Ground-state bootstrap of a soft mode with two components

On the whole of ℝ², with ħ = 1, H = ½(p_x² + p_y²) + V and
  V = 0.25(x² + y²) + 0.5(x² + y²)² + 0.5x²y² + (x + y) − xy.
Bound the ground energy E₀ on both sides.

Bounds, including derived ones, are rounded outwards (lower ones down, upper ones up). Widths, growth factors and percentages come from the printed numbers, and keep two significant digits.

Expanded, V = 0.5x⁴ + 1.5x²y² + 0.5y⁴ + 0.25x² − xy + 0.25y² + x + y. The ground state is invariant under (x, y) → (y, x). The partial derivatives of V are
  V_x = 2x³ + 3xy² + 0.5x − y + 1
  V_y = 3x²y + 2y³ − x + 0.5y + 1
Stationarity, ⟨[H, O]⟩ = 0, gives
  O = xp_x: ⟨p_x²⟩ = 2⟨x⁴⟩ + 3⟨x²y²⟩ + 0.5⟨x²⟩ − ⟨xy⟩ + ⟨x⟩
  O = p_x: 2⟨x³⟩ + 3⟨xy²⟩ + 0.5⟨x⟩ − ⟨y⟩ + 1 = 0
So E₀ = ⟨ε⟩, with ε = 1.5x⁴ + 4.5x²y² + 1.5y⁴ + 0.5x² − 2xy + 0.5y² + 1.5x + 1.5y.

Every state has ⟨O†O⟩ ≥ 0, and the ground state also has ⟨O†[H, O]⟩ ≥ 0, as O cannot lower its energy. For O = ∂_x + W, with a polynomial W, these are ⟨P⟩ ≥ 0 and ⟨N⟩ ≥ 0, where
  P = xV_x + W² − W_x, N = ½V_xx − 2WV_x + 0.5|∇W|², and likewise in the other variables.

From below:
  O = ∂_x + 0.7 + 1.3x − 0.4y − 0.4x² − 0.2xy − 0.4y²: P₁ = 2.16x⁴ + 0.16x³y + 3.36x²y² + 0.16xy³ + 0.16y⁴ − 1.04x³ − 0.2x²y − 0.88xy² + 0.32y³ + 1.63x² − 2.32xy − 0.4y² + 3.62x − 0.36y − 0.81
  O = ∂_y + 0.7 − 0.4x + 1.3y − 0.4x² − 0.2xy − 0.4y²: P₂ = 0.16x⁴ + 0.16x³y + 3.36x²y² + 0.16xy³ + 2.16y⁴ + 0.32x³ − 0.88x²y − 0.2xy² − 1.04y³ − 0.4x² − 2.32xy + 1.63y² − 0.36x + 3.62y − 0.81
  ε − 0.5P₁ − 0.5P₂ = 0.34x⁴ − 0.16x³y + 1.14x²y² − 0.16xy³ + 0.34y⁴ + 0.36x³ + 0.54x²y + 0.54xy² + 0.36y³ − 0.115x² + 0.32xy − 0.115y² − 0.13x − 0.13y + 0.81
This equals 0.75 + vᵀGv, where the positive pivots of G's Gaussian elimination show that it is a sum of squares:
  v = (y², xy, x², y, x, 1), G = [0.34, −0.08, 0.33, 0.18, 0.17, −0.13; −0.08, 0.48, −0.08, 0.1, 0.1, 0.033; 0.33, −0.08, 0.34, 0.17, 0.18, −0.13; 0.18, 0.1, 0.17, 0.145, 0.127, −0.065; 0.17, 0.1, 0.18, 0.127, 0.145, −0.065; −0.13, 0.033, −0.13, −0.065, −0.065, 0.06], pivots ≈ 0.34, 0.46, 0.020, 0.0050, 0.0031, 0.0040
Hence E₀ ≥ 0.75.

From above:
  O = ∂_x + 2.3x + 0.1y: N₃ = −9.2x⁴ − 0.4x³y − 13.8x²y² − 0.6xy³ + 0.7x² + 4.5xy + 1.7y² − 4.6x − 0.2y + 2.9
  O = ∂_y + 0.1x + 2.3y: N₄ = −0.6x³y − 13.8x²y² − 0.4xy³ − 9.2y⁴ + 1.7x² + 4.5xy + 0.7y² − 0.2x − 4.6y + 2.9
  −ε − 0.24N₃ − 0.24N₄ + 0.27V_x + 0.27V_y = 0.708x⁴ + 0.24x³y + 2.124x²y² + 0.24xy³ + 0.708y⁴ + 0.54x³ + 0.81x²y + 0.81xy² + 0.54y³ − 1.076x² − 0.16xy − 1.076y² − 0.483x − 0.483y − 0.852
This equals −1.39 + vᵀGv:
  v = (y², xy, x², y, x, 1), G = [0.708, 0.12, 0.7, 0.27, 0.27, −0.6; 0.12, 0.724, 0.12, 0.135, 0.13, −0.19; 0.7, 0.12, 0.708, 0.275, 0.27, −0.6; 0.27, 0.135, 0.275, 0.124, 0.11, −0.2415; 0.27, 0.13, 0.27, 0.11, 0.124, −0.2415; −0.6, −0.19, −0.6, −0.2415, −0.2415, 0.538], pivots ≈ 0.71, 0.70, 0.016, 0.0058, 0.0060, 0.015
Hence E₀ ≤ 1.39.

Give weight 1 to x and y and weight 2 to each momentum. Both conditions, for all O up to a total weight, and stationarity, for products of two such O, form a semidefinite program in the moments. Its least and greatest ⟨H⟩ bound E₀, and its duals are checked exactly. The width between the bounds is relative to the zero-point energy, E₀ − min V ≈ 1.98.

constraints | free moments | lower | upper | width | seconds
⟨V⟩ with position moments only | 8 | −1.0654 | none | — | 0.02
weight 2, without ⟨O†[H, O]⟩ ≥ 0 | 7 | 0.76 | none | — | 0.03
weight 2 (8 operators) | 10 | 0.76 | 1.35 | 0.30 | 0.05
weight 3 (16 operators) | 20 | 0.9109 | 0.929 | 0.0091 | 0.08
weight 4 (30 operators) | 30 | 0.915380 | 0.91586 | 2.4×10⁻⁴ | 0.2
weight 5 (50 operators) | 48 | 0.91540925 | 0.91540950 | 1.3×10⁻⁷ | 0.9

Trial states give E₀ ≤ 0.931 (Hartree product) and E₀ ≤ 0.91540930 (44 oscillator states a variable). The bootstrap's upper bound passes the first at weight 3.

With constraints left out at weight 4, each bound's distance from the opposite end of the best interval, [0.91540925, 0.91540930], grows by the factor in brackets:

restriction | lower | upper
momenta appear in no product | 0.904 (×390) | 1.33 (×920)
no product of two momenta | 0.91530 (×3.7) | 0.91620 (×1.8)
no O above weight 2 mixes variables | 0.9093 (×210) | 0.935 (×43)
⟨O†O⟩ only without momenta | 0.818 (×3300) | 0.966 (×110)
⟨O†O⟩ only to weight 3 | 0.91446 (×32) | 0.9196 (×9.3)

The same constraints bound other means. The further columns are uncertified.

mean of | certified at weight 4 | a loose optimum at weight 2, without ⟨O†[H, O]⟩ ≥ 0 | Hartree product state
x | [−0.40127, −0.40062] | −0.35 | −0.40
x² | [0.41890, 0.41910] | 0.42 | 0.41
xy | [0.17083, 0.17105] | 0.13 | 0.16
x⁴ | [0.43721, 0.43763] | 0.41 | 0.43
p_x² | [0.99800, 0.99893] | 0.83 | 1.01

O = x − y + 0.05x² − 0.05y² − 0.03x³ + 0.06x²y − 0.06xy² + 0.03y³ has zero mean, ⟨O[H, O]⟩ ≤ 0.8479 and ⟨O²⟩ ≥ 0.4225, so E₁ − E₀ ≤ 2.007 (diagonalization gives 1.787). The variance of x is at least 0.257, so the dipole sum rule makes its polarizability at least 4 × 0.257² ≥ 0.264. A Gaussian with variances 0.25 and 0.25, centred at (−0.4, −0.4), gives E₀ ≤ 0.9503, above the best upper bound by 1.8% of the zero-point energy.